Band minimum with Rashba spin–orbit coupling and a Zeeman term, in a square lattice with plane group p4

A spin-½ particle in the infinite plane has H = p² + 1.5 p₁σy − 1.5 p₂σx + 1.5 σz + V, where p₁ and p₂ are the components of −i∇ along ∇x and across it (on the side of ∇y), and

V = 0.3 C₁ − 0.2 C₂
C₁ = cos x + cos y
C₂ = cos(2x + y) + cos(x − 2y)

Lengths are in units of a/2π and energies of (2πħ/a)²/2m, for a square of side a. Reciprocal vectors G = (h, j) have integer entries, and |G|² = h² + j². Bound its least energy E₁ over all Bloch vectors.

Bounds are rounded outwards (lower ones down, upper ones up), and squared distances are rounded up. Percentages come from the printed numbers.

Term by term V ≥ −(0.3×2 + 0.2×2) = −1, and subdividing the cell proves V ≥ v = −0.608. First bound E₀, the least energy of p² + V, whose eigenfunction is positive and so fully symmetric.

function | t = p² | mean square
f₁ = 1 | 0 | 1
f₂ = cos x + cos y | 1 | 1
f₃ = cos x cos y | 2 | 1/4
f₄ = cos 2x + cos 2y | 4 | 1
f₅ = cos(2x + y) + cos(x − 2y) | 5 | 1
f₆ = cos 2x cos 2y | 8 | 1/4
f₇ = cos(3x + y) + cos(x − 3y) | 10 | 1

C₁f₁ = f₂
C₂f₁ = f₅
Vf₁ = 0.3 f₂ − 0.2 f₅
C₁f₂ = f₁ + 2 f₃ + (1/2) f₄
C₂f₂ = f₃ + (1/2) f₄ + f₆ + (1/2) f₇
Vf₂ = 0.3 f₁ + 0.4 f₃ + 0.05 f₄ − 0.2 f₆ − 0.1 f₇

Orthogonal to f₁ and f₂, p² + V ≥ t + v ≥ 2 − 0.608 = 1.392. So E = −0.094 is a lower bound if the Schur complement of p² + V − E on f₁ and f₂ is nonnegative. Each other function lowers that by at most the product of its couplings over t + v − E, which leaves [[a, b], [b, c]], with
a = 0.094 − 0.04/4.486 ≥ 0.085
c = 1.094 − 0.04/1.486 − 0.0025/3.486 − 0.01/7.486 − 0.01/9.486 ≥ 1.0639
b = 0.3
As a > 0 and ac ≥ b², E₀ ≥ −0.094. From above, f₁ + u f₂ has energy (0.6 u + u²)/(1 + u²), and u = −0.28 gives E₀ ≤ −0.083. More functions give −0.092 ≤ E₀ ≤ −0.091.

Without V the least energy is min [p² − √(2.25 p² + 2.25)] = −1.5, so E₁ ≥ −2.11. Multiplying the minimizing spinor plane wave by that eigenfunction gives E₁ ≤ E₀ − 1.5 ≤ −1.59. Completing squares, H = (p₁ + 0.75σy)² + (p₂ − 0.75σx)² − 1.125 + 1.5σz + V. A gauge field, even a matrix one, can't bring the kinetic energy below that of the spinor's modulus, so this diamagnetic inequality gives E₁ ≥ E₀ − 1.125 − 1.5 ≥ −2.72. Or give a share s of p² to the spin terms and the rest to V, and add the two parts' least energies. These rows include the best of s = 0.1, 0.2, …, 0.9:

s | spin part ≥ | lattice part ≥ | E₁ ≥
0.5 | −1.625 | −0.160 | −1.785
0.7 | −1.504 | −0.217 | −1.721
0.9 | −1.500 | −0.321 | −1.821

V's symmetries, with the spin turned to match, leave 1/4 of the zone, a triangle with corners Γ = (0, 0), M = (1/2, 1/2) and M′ = (1/2, −1/2). Keep 74 spinor waves, and use H ≥ p² − 1.5 |p| − 2.108 on the rest, with |p| ≥ |G| − max |k|, in a Schur complement at energy 0.5, to get a lower matrix. Cut the domain into cells, and let μ be the lower matrix's least eigenvalue at k, which is at most the lowest band there. For any point c, μ − |k − c|² is concave in k, so its least value at the corners bounds the whole cell. With rounded entries, eight triangles give E₁ ≥ −1.70:

corners | μ there | c | squared distance to c | least difference
Γ, (1/4, 0), (1/4, −1/4) | −1.67, −1.67, −1.66 | (0.12, −0.1) | 0.03, 0.03, 0.04 | −1.70
Γ, (1/4, 1/4), (1/4, 0) | −1.67, −1.66, −1.67 | (0.12, 0.1) | 0.03, 0.04, 0.03 | −1.70
(1/4, −1/4), (1/2, −1/4), M′ | −1.66, −1.65, −1.64 | (0.36, −0.36) | 0.03, 0.04, 0.04 | −1.69
(1/4, −1/4), (1/2, 0), (1/2, −1/4) | −1.66, −1.66, −1.65 | (0.38, −0.12) | 0.04, 0.03, 0.04 | −1.70
(1/4, 0), (1/4, 1/4), (1/2, 0) | −1.67, −1.66, −1.66 | (0.36, 0.1) | 0.03, 0.04, 0.03 | −1.70
(1/4, 0), (1/2, 0), (1/4, −1/4) | −1.67, −1.66, −1.66 | (0.36, −0.1) | 0.03, 0.03, 0.04 | −1.70
(1/4, 1/4), (1/2, 1/4), (1/2, 0) | −1.66, −1.65, −1.66 | (0.38, 0.12) | 0.04, 0.04, 0.03 | −1.70
(1/4, 1/4), M, (1/2, 1/4) | −1.66, −1.64, −1.65 | (0.36, 0.36) | 0.03, 0.04, 0.04 | −1.69

Ritz's value at Γ gives E₁ ≤ −1.66616. The slack is the distance to the best upper bound, as a share of E₀ − E₁ ≈ 1.58. Now bisect the worst cell repeatedly, each half keeping its parent's bound if that is better. Here the corner values and distances aren't rounded.

method | E₁ ≥ | slack | time
diamagnetic | −2.72 | 67% | –
sharing, s = 0.7 | −1.721 | 3.5% | –
one triangle | −1.89 | 14% | 9 ms
eight triangles | −1.693 | 1.7% | 77 ms
30 triangles | −1.6696 | 0.22% | 0.3 s
120 triangles | −1.66627 | 0.0070% | 1.1 s

So −1.66627 ≤ E₁ ≤ −1.66616. The spin terms gain between 1.04 and 1.06 times what they do without V. At other couplings:

spin–orbit terms times | E₀ − E₁ | without V | a near-best k
0.5 | [1.51, 1.52] | 1.50 | (0, 0)
1 | [1.57, 1.58] | 1.50 | (0, 0)
1.5 | [1.90, 1.91] | 1.71 | (0.50, −0.50)